Bosons with three-body repulsion on the lattice of corner-sharing octahedra at filling 1

Each site of the infinite lattice of corner-sharing octahedra (the anion sites of a cubic perovskite) holds any number of bosons, n = b†b. A site has 8 neighbours.
H = −Σ_⟨ij⟩ K_ij + Σ u_i, with K_ij = b_i†b_j + h.c. and u = −8n(n − 1) + (40/3)n(n − 1)(n − 2).
Bound e, the lowest energy per site at mean density ⟨n⟩ = 1.

Bounds and percentage ranges are rounded outwards (lower ends down, upper ends up), and the tail's coefficients down. Gaps and other percentages come from the printed numbers.

Anderson's bound writes H as a sum of overlapping cluster Hamiltonians h, each at least its lowest level. A chemical potential handles the density: replacing u by v = u + 9n shifts e by 9. Each h conserves N = Σ n, so small N can be diagonalized (levels at or near the minimum are rounded down, to certified floors). For the tail of large N, h is bounded by a sum of one-site floors, since ±K_ij ≤ n_i + n_j.
A bond has h = −K₁₂ + (1/8)(v₁ + v₂). On |1, 1⟩, |2, 0⟩ (symmetrized) it is [9/4, −2; −2, 1/4]. For N = 0…4 the lowest levels are 0, 0.125, −0.9861, −0.984, −0.806. For whole n the floor is (5/3)n³ − 6n² + (107/24)n ≥ 5n − 11.75 on each end, so h ≥ 5N − 23.5, which is at least 1.5 from N = 5 on. So e ≥ −9 + 4 × (−0.9861) ≥ −12.945.

For the star of bonds around a site, let h be 0.5u + 5.54n at the centre, plus the mean of 0.5u + 5.59n − 4K over its 8 neighbours. For N = 0…12 the lowest levels are 0, 0.316, 0.141, 0.154, 0.017, −0.074, −0.172, −0.237, −0.28, −0.2894, −0.268, −0.206, −0.104, and none is below 0.051 from there to N = 20. For whole n the floor is (20/3)n³ − 24n² + 18.873n ≥ 3.2n − 11.321 on the centre and (5/6)n³ − 3n² + 2.3654n ≥ 3.2n − 7.0038 on each of 8 tips, so h ≥ 3.2N − 67.3514, which is at least −0.1514 from N = 21 on. The stars add up to H with u replaced by u + 11.13n, so e ≥ −11.13 − 0.2894 ≥ −11.420.

Trial states bound e from above. The best Gutzwiller product of one-site states that was found has probabilities P(0), P(1), … ≈ 0.345, 0.320, 0.325, 0.010, <0.001, … with |⟨b⟩| = 0.89. From its unrounded amplitudes, on-site energy −4.869 and hopping −6.313 give e ≤ −11.182. Products of clusters of 2 sites, holding 1/8 of the bonds, give −11.189. Those of 3 sites, holding 1/4 of the bonds, give −11.198. Those of 4 sites, holding 5/16 of the bonds, give −11.202.

In the table, a cluster's bonds first have equal weights within a class, each with its share of its ends. Then each u, n and bond gets its own weight. The chemical potential is optimized for every entry. Sectors up to the listed N are certified one by one, on symmetric states, which hold the lowest level by Perron–Frobenius. Gaps from the reweighted bounds to −11.202 are relative to T = 6.33, the size of the hopping energy in the cluster product.
clusters | sites | N ≤ | states in the largest sector | e ≥ (equal) | e ≥ (reweighted) | gap | seconds
bonds | 2 | 24 | 13 | −12.945 | −12.945 | 28% | 0.05
triangles | 3 | 8 | 10 | −11.847 | −11.847 | 10% | 0.03
two triangles on one bond | 4 | 10 | 91 | −11.758 | −11.751 | 8.7% | 0.1
stars | 9 | 22 | 3262 | −11.420 | −11.420 | 3.4% | 2

For the stars, leaving the weights of n or of u unoptimized gives −11.420 or −11.420. With all weights free, also making equivalent sites agree on every P(n) up to n = 4 gives −11.419. At the reweighted optimum (−11.420) the 9-site cluster has N = 9, and P(n) ≈ 0.343, 0.323, 0.325, 0.009, <0.001, … on a site of degree 8, against 0.345, 0.320, 0.325, 0.010, <0.001, … in the cluster product. Thus −11.419 ≤ e ≤ −11.202, and the Gutzwiller bound is too high by 0.31% to 3.8% of T.

With the hopping scaled by s, using reweighted stars:
s | e ≥ | Gutzwiller e ≤ | its largest |⟨b⟩|
1/4 | −8.085 | −7.999 | 0
1/2 | −8.614 | −8.435 | 0.71
3/4 | −9.859 | −9.677 | 0.84
5/4 | −13.099 | −12.809 | 0.91
3/2 | −14.847 | −14.507 | 0.93
2 | −18.459 | −18.031 | 0.95
As e is concave in s, the true hopping energy at s = 1 is at least (−18.459 + 11.202)/1 = −7.257 and at most (−11.202 + 9.859)/0.25 = −5.372.